15 particles with the Gaussian core exp(−4r²) in a periodic 3D cell

15 identical classical particles lie in a periodic cell of volume 15, which is a 1 : 1 : 2 box. They and their images interact by v(r) = exp(−4r²). Enclose e₀, the least value of the energy per particle e.

Bounds, including those on the frustration, are rounded outwards (lower ones down, upper ones up). Gaps come from the printed bounds.

The edges are 1.957, 1.957, 3.915, and the wave exp(2πik·x) with indices (n₁ n₂ n₃) has k² = q/15.326, where q = 4n₁² + 4n₂² + n₃². Take Ewald's split v = s + w with s = v and w = 0, as this Gaussian is narrow, and let a hat denote the Fourier transform. Then e = b + ½ Σ s(r) + ½ Σ m ŵ(k). The first sum is over a particle's partners and images, averaged over particles, and the second over k ≠ 0, with m = |Σ exp(2πik·x)|²/225. The constant is b = [ŵ(0) − w(0)]/2 = 0. Both sums are nonnegative, so e₀ ≥ 0.

A Bravais lattice fits if its reciprocal basis has integer indices with determinant ±15. The best found are:
basis | q | first three r (partners) | ½ Σ s | e, at most
(1 −1 −3) (0 2 −1) (1 0 4) | 17, 17, 20 | 1.06 (2), 1.084 (4), 1.174 (4) | 0.040891 | 0.04090
(1 0 3) (0 2 −1) (2 −1 −1) | 13, 17, 21 | 0.95 (2), 1.028 (2), 1.145 (4) | 0.05443 | 0.0545
(1 −1 −2) (2 1 −1) (1 0 4) | 12, 21, 20 | 0.959 (2), 0.977 (2), 1.123 (2) | 0.05845 | 0.0585
(1 0 3) (1 −1 −3) (1 2 0) | 13, 17, 20 | 0.913 (2), 1.019 (2), 1.174 (2) | 0.05953 | 0.0596
None of 304 numerical descents beats the first.

Following Delsarte and Yudin, move a function g(x) = Σ g_k cos(2πk·x)/15 from the first sum to the second. Both stay nonnegative if g lies below s summed over images and g_k ≥ −ŵ(k), and the bound rises by [g₀ − g(0)]/2. Linear programs find g, and Taylor bounds on boxes prove the inequality. Gaps are relative to the 0.0409 between b and the upper bound. The relaxed (dual) optimum can give an unused wave an impossible m ≤ −0.002, and the first with k² < 5.5 is named.
q up to | waves | lower bound | gap | violated | seconds
5 | 16 | 0.0157 | 62% | m(1 0 2) = −0.42 | 0.4
9 | 38 | 0.03260 | 20% | m(1 1 2) = −0.27 | 0.5
17 | 76 | 0.03633 | 11% | m(0 0 5) = −0.18 | 0.8
37 | 240 | 0.03814 | 6.7% | m(3 0 2) = −0.087 | 1.4
56 | 466 | 0.03910 | 4.4% | m(1 1 7) = −0.040 | 2.0
73 | 676 | 0.03913 | 4.3% | m(3 3 2) = −0.0089 | 3.0
So 0.03913 ≤ e₀ ≤ 0.04090.

Some waves of the best certificate, with m averaged over those related by symmetry (uncertified; 0 means zero within the solvers' tolerance):
indices | number | q | k | g_k | m, relaxed | m, trial
(0 0 1) | 2 | 1 | 0.255 | 0.216 | 0 | 0
(0 0 2) | 2 | 4 | 0.511 | 0.108 | 0 | 0
(1 0 0) | 4 | 4 | 0.511 | 0.104 | 0 | 0
(1 0 2) | 8 | 8 | 0.722 | 0.0339 | 0 | 0
(0 0 3) | 2 | 9 | 0.766 | 0.0276 | 0 | 0
(1 1 1) | 8 | 9 | 0.766 | 0.0239 | 0 | 0
(1 1 2) | 8 | 12 | 0.885 | 0.00717 | 0 | 0
(1 0 3) | 8 | 13 | 0.921 | 0.00514 | 0 | 0
(0 0 4) | 2 | 16 | 1.022 | 0.0028 | 0 | 0
(2 0 0) | 4 | 16 | 1.022 | 0 | 0.25 | 0
(1 1 3) | 8 | 17 | 1.053 | 0 | 0.24 | 0.25
(2 0 1) | 8 | 17 | 1.053 | 0 | 0.018 | 0.25
(1 0 4) | 8 | 20 | 1.142 | 0 | 0.25 | 0.25
(2 0 2) | 8 | 20 | 1.142 | 0 | 0.14 | 0
(2 1 0) | 8 | 20 | 1.142 | 0 | 0.093 | 0.25
(2 1 1) | 16 | 21 | 1.171 | 0 | 0.16 | 0.13
(1 1 4) | 8 | 24 | 1.251 | 0 | 0.24 | 0.25
(2 1 2) | 16 | 24 | 1.251 | 0 | 0.15 | 0
(0 0 5) | 2 | 25 | 1.277 | 0.0023 | 0 | 0
(2 0 3) | 8 | 25 | 1.277 | 0 | 0.0093 | 0
(2 1 3) | 16 | 29 | 1.376 | 0.00030 | 0 | 0.13
Over all waves, and from unrounded values, the trial's ½ Σ (ŵ + g_k) m is 26% of the gap, with 17% from (2 1 3), and its pairs' s − g is the rest.

The infinite fcc crystal has e = 0.038984. This cell provably frustrates it, by between 0.00014 and 0.0020 per particle.